The electric field gradient at N3 in cytosine from energy bounds alone

Cytosine, C₄H₅N₃O, is the planar ring NH–C(O)–N–C(NH₂)–CH–CH, numbered 1 to 6 in that order, with O7 on C2 and N8 on C4. The ring atoms lie on a circle in the yz plane, with z pointing from its centre to N1 and numbers increasing from +z towards +y, and outside bonds are radial (120° angles within substituents). It has N1–C2 = 1.41, C2–N3 = 1.39, N3–C4 = 1.32, C4–C5 = 1.44, C5–C6 = 1.36, C6–N1 = 1.36, C2–O7 = 1.22, C4–N8 = 1.35, N–H = 1.01 and C–H = 1.09 Å. Ĥ is the Coulomb Hamiltonian of 10 π electrons (48 more are frozen) in 8 orbitals: π₁² π₂² π₃² π₄² π₅² of Hartree–Fock (RHF) in cc-pVDZ, and the 3 virtual π combinations closest to the STO-3G space. Its rounded integrals define a finite-basis problem, not the continuum one. Energies are in mEh, with totals counted from E(RHF) = −392.645 Eh. The Fock levels are π₁ −616 (28% on N1), π₂ −534 (43% on N8), π₃ −479 (36% on O7), π₄ −377 (41% on N8), π₅ −331 (30% on C5), π₆ 193 (37% on C6), π₇ 269 (38% on C2) and π₈ 427 (23% on C4). Percentages are uncertified weights of orbitals on atoms and, below, of vectors in excitations i → a of the RHF determinant (only the largest are listed).

ψ is the lowest of 1176 ¹A′ states (in Cs), and A is the electric field gradient at N3, Σq(3x² − r²)/r⁵ over all other charges q, about that nucleus (in a.u.). Operators are projected on these states. Enclose ⟨A⟩ in ψ from the concavity of the lowest energy of Ĥ + λA, using a sharp floor under the second level and these trial states, found anew at each λ in fixed orbitals: configuration interaction truncated by excitation rank. Bounds are rounded outwards. Widths are taken from the printed bounds; other table entries, intermediate steps and diagnostics use unrounded values.

As exceptions, the worked example's bounds on ⟨A⟩, its δ, each λ* and ratios quoted in the text come from the printed numbers. The Ritz bound U is rounded up, and Temple's L down.

Shell by shell, RHF gives 2.5911 (nuclei and frozen electrons) − 2×0.1850 (π₁) − 2×0.0744 (π₂) − 2×0.1016 (π₃) − 2×0.4791 (π₄) − 2×0.4118 (π₅) ≈ 0.087. A's spectrum lies between A₋ = −2.29 and A₊ = 2.73. With ψ as a trial state, the lowest ¹A′ level of Ĥ + λ(A − 0.1) obeys E₀(λ) ≤ E₀(0) + λ(⟨A⟩ − 0.1). So ⟨A⟩ is enclosed by a Ritz bound U ≥ E₀(0) and Temple's L = E − σ²/(β − E) ≤ E₀(±λ), where E and σ are a trial state's mean energy and spread. β is the second level (at λ = 0, 74% π₅ → π₆) rounded down, and is proved by an untimed Cholesky factorization after lifting the lowest state. λ is in mEh per a.u.

CISDT (466 functions) has U = −58.4. At λ = 50, L = −67.06 − 56.850²/(191 + 67.06) ≈ −79.6, so ⟨A⟩ ≥ 0.1 + (−79.6 + 58.4)/50 ≈ −0.4. At λ = −50, L = −74.66 − 64.060²/(195 + 74.66) ≈ −89.9, so ⟨A⟩ ≤ 0.1 + (−58.4 + 89.9)/50 ≈ 0.8.
λ | E | σ | β | L | ⟨A⟩
−200 | −240.0 | 53.6 | 41 | −250.3 | ≤ 1.1
−100 | −112.3 | 59.1 | 163 | −125.0 | ≤ 0.8
−50 | −74.7 | 64.1 | 195 | −89.9 | ≤ 0.8
−20 | −62.2 | 64.6 | 203 | −78.0 | ≤ 1.1
−10 | −59.8 | 64.3 | 204 | −75.5 | ≤ 1.9
0 | −58.5 | 63.6 | 205 | −73.9 | –
10 | −58.1 | 62.7 | 204 | −73.2 | ≥ −1.4
20 | −58.8 | 61.5 | 202 | −73.3 | ≥ −0.7
50 | −67.1 | 56.9 | 191 | −79.6 | ≥ −0.4
100 | −102.1 | 50.3 | 149 | −112.2 | ≥ −0.5
200 | −237.9 | 65.6 | −5 | −256.5 | ≥ −0.9

Summed over excited states, the uncertified curvature −E₀″(0) is χ = 2×0.383²/266 (74% π₅ → π₆) + 2×0.503²/319 (66% π₄ → π₆) + 2×0.562²/474 (30% π₂ → π₆) + 2×0.596²/520 (25% π₄ → π₈) + … ≈ 0.00975. If the uncertainty δ = U − L(0) = 15.5 and χ stayed constant, ±λ would give a width of 2δ/λ + χλ, which is least, 1.1, at λ* = √(31.0/0.00975) ≈ 56. Of the actual 1.2, rounding aside, about 46% comes from curvature, 45% from the errors of L and the rest from the error of U.

For each trial space, trying round λ in a range set by λ*, the excitation gap and A's spread, and with the width in units of 0.106, the distance from RHF's 0.087 to the uncertified true 0.193:
trial | dimension | ms each | δ | λ* | best λ tried | lower | upper | width
RHF | 1 | <0.1 | 280 | 240 | ±100 | A₋ | A₊ | 47
CISD | 136 | 0.8 | 20 | 64 | ±50 | −0.5 | 1.0 | 14
CISDT | 466 | 7 | 16 | 56 | ±50 | −0.4 | 0.8 | 11
CISDTQ | 901 | 48 | 0.42 | 9.3 | ±10 | 0.10 | 0.29 | 1.8
CISDTQ5 | 1126 | 100 | 0.21 | 6.6 | ±5 | 0.12 | 0.26 | 1.3

From CISDT to CISDTQ5, δ shrinks 76-fold and the width 8.6-fold. The RHF value, 0.087, is first excluded by CISDTQ, and CISDTQ5 proves that correlation in this space raises ⟨A⟩ by 0.03 to 0.18 a.u. ⟨A⟩ is positive, as CISDTQ is the first to prove. Of the uncertified shift, 0.106, changes of occupation (chiefly π₃ −0.035, π₅ −0.049, π₆ +0.058, π₇ +0.051 and π₈ +0.033) supply −0.007. The other 0.113 is off-diagonal, A_pq times the density matrix, with its largest terms from π₅–π₆ (2×0.418×0.0608 ≈ 0.051), π₁–π₈ (2×0.377×0.0224 ≈ 0.017) and π₄–π₆ (2×0.453×0.0175 ≈ 0.016).